Bounds on the magnetization curve of the mixed-spin (1, 3/2) Heisenberg antiferromagnet on the two-sublattice CdSO₄ net, J = (1, 1/2)

Spins 1 (A sites) and 3/2 (B sites) sit on the infinite CdSO₄ net (layers of parallel chains, stacked crosswise). Its 3D cell has four sites (A1, A2, B1, B2), and B2(−1,1,0) is B2 shifted by (−1,1,0) cells. Each cell's eight bonds form two symmetry classes:
class 1, J₁ = 1: A1–B2, A1–B2(−1,1,0), A2–B1, A2–B1(−1,−1,0) (making chains)
class 2, J₂ = 1/2: A1–B1, A1–B1(0,0,1), A2–B2(−1,0,0), A2–B2(−1,0,−1) (making chains)
H = Σ J Sᵢ·Sⱼ − h Σ Sᶻᵢ counts each bond once, with ħ = 1. Bound the ground-state energy per site e at every h ≥ 0, and the field h* at which all spins become polarized.

Decimal bounds and ranges are rounded outwards (lower ends down, upper ends up). Gaps come from the rounded bounds.

Let c₁, c₂ be the mean of ⟨S·S⟩ over each class, and m that of ⟨Sᶻ⟩, which by site letter is m = (1/2)m(A) + (1/2)m(B). Then e = c₁ + (1/2)c₂ − hm. A piece with total spin T has Tᶻ ≤ T, so any rising line under its levels, plotted against T, is an operator inequality in Tᶻ. Averaged over the piece's symmetry copies, it holds for these means in any state. S₁, S₂, … are a piece's spins as listed, and a sum of spins shares its letter with its quantum number.

The bond A1–B2 has levels −5/2, −1, 3/2 at T = 1/2, 3/2, 5/2, so c₁ ≥ max[−5/2, (3/2)m(A) + (3/2)m(B) − 13/4, (5/2)m(A) + (5/2)m(B) − 19/4].
The bond A1–B1 likewise gives c₂ ≥ max[−5/2, (3/2)m(A) + (3/2)m(B) − 13/4, (5/2)m(A) + (5/2)m(B) − 19/4].
(a) On the three-arm star {A1, B1, B2, B2(−1,1,0)}, K = S₂+S₃+S₄ and T = S₁+K give S₁·K = (1/2)T(T+1) − (1/2)K(K+1) − 1. Its lowest level for each T is −5/2, −7/2, −9/2, −11/2, −1, 9/2 at T = 1/2, 3/2, 5/2, 7/2, 9/2, 11/2, and Tᶻ averages to m(A) + 3m(B). So
  2c₁ + c₂ ≥ max[−11/2, (9/2)m(A) + (27/2)m(B) − 85/4, (11/2)m(A) + (33/2)m(B) − 103/4].
(b) On the four-arm star {A1, B1, B2, B1(0,0,1), B2(−1,1,0)}, K = S₂+S₃+S₄+S₅ and T = S₁+K give S₁·K = (1/2)T(T+1) − (1/2)K(K+1) − 1. Its lowest level for each T is −2, −3, −4, −5, −6, −7, −1, 6 at T = 0, 1, 2, 3, 4, 5, 6, 7, and Tᶻ averages to m(A) + 4m(B). So
  2c₁ + 2c₂ ≥ max[−7, 6m(A) + 24m(B) − 37, 7m(A) + 28m(B) − 43].

Minimizing e under these, with c₁ ≤ 3/2, c₂ ≤ 3/2, |m(A)| ≤ 1 and |m(B)| ≤ 3/2, gives a broken line:
h | optimal c₁, c₂ | optimal m(A), m(B) | e ≥
0 to 3/2 | −2, −3/2 | −1/2, 4/3 | −11/4 − (5/12)h
3/2 to 9/2 | −7/4, −7/4 | −5/18, 23/18 | −21/8 − (1/2)h
9/2 to 15/2 | −1, −1 | 2/9, 23/18 | −3/2 − (3/4)h
above 15/2 | 3/2, 3/2 | 1, 3/2 | 9/4 − (5/4)h
As e is concave in h, and its slope is at least −5/4, only the corners need proof, each by a positive combination of the inequalities:
  h = 0: e = (1/2)(2c₁ + c₂) ≥ −11/4
  h = 3/2: e = (1/4)(2c₁ − 3m(A) − 3m(B)) + (1/2)(c₁ + c₂) ≥ −13/8 − 7/4 = −27/8
  h = 9/2: e = (1/2)(2c₁ − 3m(A) − 3m(B)) + (1/4)(2c₂ − 3m(A) − 3m(B)) ≥ −13/4 − 13/8 = −39/8
  h = 15/2: e = (1/2)(2c₁ − 5m(A) − 5m(B)) + (1/4)(2c₂ − 5m(A) − 5m(B)) ≥ −19/4 − 19/8 = −57/8

Trial states give upper bounds. In the cone state the spins have azimuth 0° at A1, 0° at A2, 180° at B1, 180° at B2 in every cell, and one polar angle θ. So e ≤ −(9/4) sin²θ + (9/4) cos²θ − (5/4)h cos θ, which is least at cos θ = (5/36)h, up to 1.
State 1 has A1 and A2 down and the rest up: c₁ = −3/2, c₂ = −3/2 and m = 1/4, so e ≤ −9/4 − (1/4)h.
State 2 has all spins up: c₁ = 3/2, c₂ = 3/2 and m = 5/4, so e ≤ 9/4 − (5/4)h.

The pieces are added one at a time below. Gaps are relative to 2.250, the size of the trial energy at h = 0. The last column is what the inequalities allow once e is at most the trial energy, before that is rounded.
h | e ≥ from bonds | with (a) | with (b) | e ≤ | gap | m over its saturated value
0 | −3.750 | −2.750 | −2.750 | −2.250 (state 1) | 22% | ≤ 0.47
2 | −4.250 | −3.695 | −3.625 | −2.750 (state 1) | 39% | ≤ 0.64
4 | −4.750 | −4.639 | −4.625 | −3.638 (cone) | 44% | 0.17 to 0.80
6 | −6.000 | −6.000 | −6.000 | −5.375 (cone) | 28% | 0.35 to 0.94

Above h = 15/2 the lower bound equals the polarized state's energy, so h* ≤ 15/2 = 7.5. The cone is lower than that state up to h = 36/5. Small tilts εu, with u = 3, 3, −2, −2 on A1, A2, B1, B2, do better. As Σ(uᵢ − uⱼ)² is 100 and 100 by class, they change a cell's energy by ε²/2 times hΣSᵢuᵢ² − ΣJSᵢSⱼ(uᵢ − uⱼ)² = 30h − 225, which is negative for h < 15/2. So h* = 15/2 exactly.